Quantum Max Cut on a graph with 7 vertices and 11 edges

On 7 qubits, hᵢⱼ = (1 − SWAPᵢⱼ)/2 projects on a singlet. Bound the top eigenvalue λ of Σ hᵢⱼ over the 11 edges 1–2, 1–6, 2–3, 2–4, 2–7, 3–4, 4–5, 4–6, 5–6, 5–7, 6–7.

Bounds are rounded outwards (lower ones down, upper ones up). Percentages come from the printed bounds, and the share of λ that the matching achieves is rounded down.

Any state's score bounds λ from below. A maximum cut, {1,3,4,7} | {2,5,6}, misses 3–4, 5–6, and scores 9/2 as a product state. Singlets on the matching 2–7, 3–4, 5–6 leave 1/4 on the other edges, and score 3 + 8/4 = 5.

From above, a star of d edges has Σh ≤ (d+1)/2, so the positive parts of 2⟨h⟩ − 1 form a fractional matching. Its dual, yᵢ + yⱼ ≥ 1 with y = 1/2 on every vertex, gives λ ≤ (11 + 3.5)/2 = 7.25.

Squares of Hermitian operators are nonnegative, and expand by h² = h and {hᵢⱼ, hᵢₖ} = (hᵢⱼ + hᵢₖ − hⱼₖ)/2.
  (3 − 2(h₁₂ + h₁₆))² = 9 − 6(h₁₂ + h₁₆) − 2h₂₆, weight 1
  (2 − (h₂₇ + h₅₇ + h₆₇))² = 4 − 2(h₂₇ + h₅₇ + h₆₇) − 0.5(h₂₅ + h₂₆ + h₅₆), weight 3
  (3 − 2(h₂₃ + h₂₄ + h₃₄))² = 9 − 6(h₂₃ + h₂₄ + h₃₄), weight 1
  (3 − 2(h₄₅ + h₄₆ + h₅₆))² = 9 − 6(h₄₅ + h₄₆ + h₅₆), weight 1
The weighted sum is ≥ 0, with constant 9 + 3×4 + 9 + 9 = 39. Dropping non-edges, each coefficient of −h should reach 6:
  1–2: 6
  1–6: 6
  2–3: 6
  2–4: 6
  2–7: 3×2 = 6
  3–4: 6
  4–5: 6
  4–6: 6
  5–6: 3×0.5 + 6 = 7.5
  5–7: 3×2 = 6
  6–7: 3×2 = 6
So λ ≤ 39/6 = 6.5.

Diagonalization certifies 6.06225 ≤ λ ≤ 6.06226. Measured from the lower end, the stars are 20% off and these squares 7.2%. At level k of a hierarchy, a semidefinite program finds the best sum of squares of degree-k polynomials in Paulis or swaps:
  Pauli level 1 (21 moments): λ ≤ 8.2415, 36% off
  swap level 1 (126 moments): λ ≤ 6.1380, 1.2% off
  Pauli level 2 (126 moments): λ ≤ 6.0768, 0.24% off
  swap level 2 (231 moments, 1 s): λ ≤ 6.06226, <0.001% off

Uncertified ⟨h⟩ at swap level 1 (in brackets, the top eigenstate): 0.70 (0.71) on 1–2, 0.76 (0.75) on 1–6, 0.41 (0.37) on 2–3, 0.48 (0.53) on 2–4, 0.64 (0.64) on 2–7, 0.49 (0.40) on 3–4, 0.73 (0.77) on 4–5, 0.53 (0.54) on 4–6, 0.13 (0.07) on 5–6, 0.67 (0.65) on 5–7, 0.60 (0.63) on 6–7. The relaxation puts 7.606 on the 21 pairs within {1…7}, where a total spin ≥ 1/2 allows (7 − 1)(7 + 3)/8 = 7.5. That constraint alone gives 6.1140, closing 32% of the gap.

Total spin 7/2 scores 0. For each lower total spin S, the top eigenvalue, and its bound from swap level 1 with ⟨hS²⟩ = S(S+1)⟨h⟩ imposed:
  S = 5/2, irrep [6,1], dimension 7 − 1 = 6: x/2 ≈ 3.068, where x⁴ − 16x³ + 91x² − 216x + 178 = 0; bound 3.068
  S = 3/2, irrep [5,2], dimension 21 − 7 = 14: 5.134; bound 5.151
  S = 1/2, irrep [4,3], dimension 35 − 21 = 14: 6.062; bound 6.091
Only S = 1/2 has a bound reaching λ.

By the printed squares alone, the matching achieves 5/6.5 ≥ 76.9% of λ.